A quantum Hall bilayer at total filling 1/2 of the n = 1 Landau level, with bare Coulomb repulsion

Spin-polarized electrons, half in each of two infinite planes, are confined to the n = 1 Landau level, at total filling ν = 1/2, with no tunnelling. Lengths are in magnetic lengths ℓ, and energies in e²/ℓ. The pair potential is v(r) = 1/r, with transform v̂(k) = 2π/k. The level's form factor is F = 1 − (1/2)x, with x = k². Between the layers it is v_o = v(√(r² + d²)), for separations d = 0.6, 1.5 and 3. We bound ε, the least interaction energy per particle less the uniform mean field, in this projected model.

Bounds are rounded outwards: lower ones and their terms down, and upper ones (the trial states' energies) up. Gaps and percentages come from the printed numbers.

A particle has on average aₘ ≥ 0 partners of relative angular momentum m in its own layer, and bₘ ≥ 0 in the other. The guiding centres Rⱼ have three nonnegative structure factors s = ⟨|Σⱼσⱼ exp(ik·Rⱼ)|²⟩/N, averaged over angles. In s₊, σ = 1 and the mean density's peak is removed; in s₋, σ = ±1 by layer; and in sₓ, σ flips the layer. With [f] = ∫s f exp(−x/2) dx, x = k² and Laguerre's Lₘ(x),

aₘ = 1/2 − 2(−1)ᵐ + ([Lₘ]₊ + [Lₘ]₋)/2, bₘ = 1/2 + ([Lₘ]₊ − [Lₘ]₋)/2, [Lₘ]ₓ = (−1)ᵐ(2 − bₘ).

The last relation holds because swapping a pair's labels is, by the statistics, swapping its positions. Likewise aₘ = 0 for even m. With U_± = F²(v̂ ± v̂_o)/(8π), ε = ε₀ + ([U₊]₊ + [U₋]₋)/2, where ε₀ = −½∫(U₊ + U₋) exp(−x/2) dx = −0.47000, rounded down. Since s ≥ 0, any W ≤ U has [W] ≤ [U], and any Y ≥ 0 has [Y] ≥ 0. A certificate is a W whose moment the constraints bound from below. Interval arithmetic proves each inequality for all x > 0.

d = 0.6.
W₊ = 0.06655L₀ + 0.00525L₁ + 0.0587L₂ + 0.00845L₃ = 0.13895 − 0.148x + 0.08405x²/2 − 0.00845x³/6 ≤ U₊
W₋ = 0.04775L₀ + 0.00525L₁ + 0.0409L₂ + 0.00485L₃ = 0.09875 − 0.1016x + 0.05545x²/2 − 0.00485x³/6 ≤ U₋
Y = 0.0001L₀ ≥ 0

x | 0.5 | 1 | 1.9 | 2.1 | 4 | 7.1 | 9.8 | 15
U₊ | 0.3290 | 0.0968 | 0.0007 | 0.0006 | 0.1626 | 0.7334 | 1.400 | 2.994
W₊ | 0.0753 | 0.0316 | −0.0002 | 0.0004 | 0.1292 | 0.7026 | 1.399 | 2.621
U₋ | 0.0688 | 0.0282 | 0.0003 | 0.0003 | 0.0874 | 0.4868 | 1.029 | 2.460
W₋ | 0.0548 | 0.0241 | 0.0003 | 0.0002 | 0.0842 | 0.4857 | 1.005 | 2.085
Y | 0.0001 | 0.0001 | 0.0001 | 0.0001 | 0.0001 | 0.0001 | 0.0001 | 0.0001

So [W₊]₊ + [W₋]₋ − [Y]ₓ = 0.38 − 0.2779ν + 0.0189b₀ + 0.0105a₁ + 0.0178b₂ + 0.0133a₃ + 0.0036b₃, and ε ≥ −0.4700 + 0.1205 = −0.3495.

d = 1.5.
W₊ = 0.0635L₀ + 0.0085L₁ + 0.0525L₂ + 0.008L₃ = 0.1325 − 0.1375x + 0.0765x²/2 − 0.008x³/6 ≤ U₊
W₋ = (1/16)L₀ + 0.0085L₁ + 0.0515L₂ + 0.008L₃ = 0.1305 − 0.1355x + 0.0755x²/2 − 0.008x³/6 ≤ U₋

x | 0.5 | 1 | 2 | 4 | 7.7 | 8.6 | 15
U₊ | 0.2677 | 0.0764 | 0 | 0.1312 | 0.7432 | 0.9398 | 2.735
W₊ | 0.0731 | 0.0319 | −0.0002 | 0.1092 | 0.7329 | 0.9309 | 2.176
U₋ | 0.1300 | 0.0486 | 0 | 0.1188 | 0.7204 | 0.9170 | 2.719
W₋ | 0.0720 | 0.0314 | −0.0002 | 0.1072 | 0.7166 | 0.9091 | 2.092

So [W₊]₊ + [W₋]₋ = 0.394 − 0.265ν + 0.001b₀ + 0.017a₁ + 0.001b₂ + 0.016a₃, and ε ≥ −0.47000 + 0.13075 = −0.33925.

d = 3.
W₊ = 0.0635L₀ + 0.0085L₁ + 0.0525L₂ + 0.0085L₃ = 0.133 − 0.139x + 0.078x²/2 − 0.0085x³/6 ≤ U₊
W₋ = W₊ ≤ U₋

x | 0.5 | 1 | 2 | 4 | 8 | 15
U₊ | 0.2227 | 0.0656 | 0 | 0.1253 | 0.7957 | 2.727
W₊ | 0.0731 | 0.0316 | −0.0003 | 0.1103 | 0.7917 | 2.042
U₋ | 0.1750 | 0.0594 | 0 | 0.1247 | 0.7953 | 2.727

So [W₊]₊ + [W₋]₋ = 0.396 − 0.266ν + 0.017a₁ + 0.017a₃, and ε ≥ −0.47000 + 0.13150 = −0.33850.

Upper bounds come from Hartree–Fock states. In a coherent one every electron is in the layers' even superposition, and in a staggered one each layer has its own shifted copy of the pattern.

State | d = 0.6 | d = 1.5 | d = 3
coherent uniform occupation | −0.191 | −0.1676 | −0.1508
coherent stripes | −0.300 (period 5.1) | −0.2661 (period 5.1) | −0.2373 (period 5.1)
coherent triangular Wigner crystal | −0.297 | −0.2646 | −0.2361
coherent triangular crystal of 2-particle bubbles | −0.304 | −0.2700 | −0.2408
coherent triangular crystal of 3-particle bubbles | −0.299 | −0.2667 | −0.2381
staggered stripes | −0.291 (period 9.1) | −0.2763 (period 5.5) | −0.2754 (period 5.2)
staggered triangular Wigner crystal | −0.301 | −0.3025 | −0.3026
staggered square Wigner crystal | −0.300 | −0.3002 | −0.3000
staggered square crystal of 2-particle bubbles | −0.303 | −0.2841 | −0.2728

Optimized lower bounds follow, first from the pair constraints up to a given m, and last with one group of them left out.

Constraints | d = 0.6 | d = 1.5 | d = 3 | Time
s ≥ 0 alone | −0.470 | −0.4700 | −0.4700 | –
m ≤ 1 | −0.470 | −0.4700 | −0.4700 | 0.08 s
m ≤ 3 | −0.350 | −0.3382 | −0.3375 | 0.1 s
m ≤ 5 | −0.348 | −0.3333 | −0.3318 | 0.2 s
m ≤ 7 | −0.348 | −0.3332 | −0.3318 | 0.2 s
m ≤ 11 | −0.347 | −0.3328 | −0.3313 | 0.3 s
m ≤ 15 | −0.347 | −0.3327 | −0.3308 | 0.5 s
m ≤ 19 | −0.347 | −0.3326 | −0.3308 | 0.6 s
m ≤ 19 without the statistics' zeros | −0.347 | −0.3330 | −0.3313 | –
m ≤ 18 without aₘ ≥ 0 | −0.358 | −0.3509 | −0.3506 | –
m ≤ 19 without bₘ ≥ 0 | −0.360 | −0.3337 | −0.3308 | –
m ≤ 19 without sₓ ≥ 0 | −0.347 | −0.3326 | −0.3308 | –

With gaps relative to the best trial energy:
At d = 0.6, −0.347 ≤ ε ≤ −0.304 (14%).
At d = 1.5, −0.3326 ≤ ε ≤ −0.3025 (10%).
At d = 3, −0.3308 ≤ ε ≤ −0.3026 (9.3%).

The first amplitudes at the relaxations' optima are uncertified, and 0 means under 0.0005.

m | 0 | 1 | 2 | 3 | 4 | 5 | 6 | 7
pseudopotential Vₘ in a layer | 0.609 | 0.415 | 0.450 | 0.315 | 0.264 | 0.232 | 0.210 | 0.194
d = 0.6, Vₘ across | 0.487 | 0.387 | 0.354 | 0.296 | 0.256 | 0.228 | 0.207 | 0.192
d = 0.6, aₘ | 0 | 0 | 0 | 0 | 0 | 1.94 | 0 | 1.53
d = 0.6, bₘ | 0 | 1.42 | 0 | 0 | 0.25 | 3.20 | 0 | 0
d = 1.5, Vₘ across | 0.369 | 0.320 | 0.286 | 0.256 | 0.231 | 0.212 | 0.196 | 0.183
d = 1.5, aₘ | 0 | 0 | 0 | 0 | 0 | 0.61 | 0 | 5.26
d = 1.5, bₘ | 0 | 1.47 | 0 | 0 | 1.51 | 1.19 | 0 | 0
d = 3, Vₘ across | 0.256 | 0.235 | 0.218 | 0.203 | 0.190 | 0.179 | 0.170 | 0.161
d = 3, aₘ | 0 | 0 | 0 | 0 | 0 | 0.60 | 0 | 5.27
d = 3, bₘ | 0 | 1.55 | 0 | 0 | 1.30 | 1.06 | 0.14 | 0